Barta's bound for the Heisenberg model on a 14-site fragment of the honeycomb lattice

For 14 spins 1/2, H = Σ Sᵢ·Sⱼ over 15 bonds: 1–2, 1–3, 2–4, 3–5, 4–6, 5–6, 5–7, 6–8, 7–9, 8–10, 9–10, 9–12, 10–13, 11–12, 12–14. Bound the lowest energy E with total Sᶻ = 1, and the step from E to the lowest energy with Sᶻ = 2.

Bounds are rounded outwards (lower ones down, upper ones up) unless marked “about”. Errors and the step's range come from the printed bounds.

Rotating the sublattice {2,3,6,7,10,12} by π about z (Marshall) makes every exchange element −1/2, so E ≥ min Hψ/ψ for any ψ > 0 on the 3003 configurations with 6 spins down. By Lieb–Mattis the ground state has spin (8 − 6)/2 = 1, so E is its energy. If a counts antiparallel bonds, ψ = 1 has Hψ/ψ = 3.75 − a. As a is at most 15 and averages 15×2×6×8/(14×13) = 720/91, −11.25 ≤ E ≤ −4.162.

Take ψ = tᵃ with t = 1.38. Exchanging an antiparallel bond's spins adds −½t^(the change in a) to the diagonal energy. The worst configuration at each a:
a | configurations | down spins of the worst | Hψ/ψ
15 | 1 | {2,3,6,7,10,12} | −3.75 − ½(6t⁻² + 6t⁻³ + 3t⁻⁴) ≥ −6.881
13 | 14 | {2,3,6,7,12,13} | −2.75 − ½(t² + 2t⁻¹ + 6t⁻² + 3t⁻³ + t⁻⁴) ≥ −6.711
12 | 61 | {2,3,6,9,10,12} | −2.25 − ½(t³ + 3 + 2t⁻¹ + 4t⁻² + 2t⁻³) ≥ −7.220
11 | 148 | {1,5,6,9,12,13} | −1.75 − ½(2t + 5 + 3t⁻¹ + t⁻²) ≥ −6.980
10 | 356 | {3,4,6,9,10,12} | −1.25 − ½(t³ + t² + 5 + 3t⁻¹) ≥ −7.104
9 | 576 | {2,3,8,9,10,12} | −0.75 − ½(2t³ + t² + t + 3 + 2t⁻²) ≥ −7.046
8 | 605 | {3,4,5,6,12,13} | −0.25 − ½(2t³ + 3t² + 1 + 2t⁻²) ≥ −6.760
7 | 549 | {1,3,8,9,10,12} | 0.25 − ½(3t³ + 2t² + 2) ≥ −6.597
6 | 410 | {1,2,7,8,9,10} | 0.75 − ½(t⁴ + 2t³ + 3t²) ≥ −6.549
5 | 202 | {2,4,7,9,10,13} | 1.25 − ½(t⁴ + 3t³ + t²) ≥ −5.458
4 | 65 | {3,5,7,9,10,13} | 1.75 − ½(2t⁴ + t³ + t²) ≥ −4.143
3 | 14 | {2,4,6,8,10,13} | 2.25 − ½(2t⁴ + t²) ≥ −2.329
2 | 2 | {1…6} | 2.75 − ½(2t³) ≥ 0.121
So E ≥ −7.220. Raising t worsens the row a = 10, and lowering it a = 12. Numerically, those values of a hold 16% and 19% of the true state's weight.

For comparison, H is the sum of the stars of 2 and 3 bonds around {2,3,6,7,10,12}, with the minima −(2 + 2)/4 and −(3 + 2)/4, so E ≥ −3×1 − 3×1.25 = −6.75.

The eigenvector certifies −6.15955 ≤ E ≤ −6.15954. Barta's and Rayleigh's bounds, each optimized, with parameters counted after symmetry and errors relative to that upper end:
  tᵃ (1 parameter): −7.220 (17%) and −5.770 (6.3%)
  a factor per bond and site (26 parameters, 0.2 s): −6.562 (6.5%) and −5.956 (3.3%)
  + pairs at distance 2 (46 parameters, 0.5 s): −6.469 (5.0%) and −6.094 (1.1%)
  + all pairs (78 parameters, 1 s): −6.352 (3.1%) and −6.136 (0.38%)
Rayleigh's best t is about 1.608, and at its unrounded value Barta's bound is about −10.6.

With 5 spins down, such functions give [−5.763, −5.571]. So by them alone the step lies between −5.763 + 6.136 = 0.373 and −5.571 + 6.352 = 0.781. That sector's eigenvector certifies [−5.58589, −5.58588], and the two eigenvectors narrow the difference to [0.57365, 0.57367].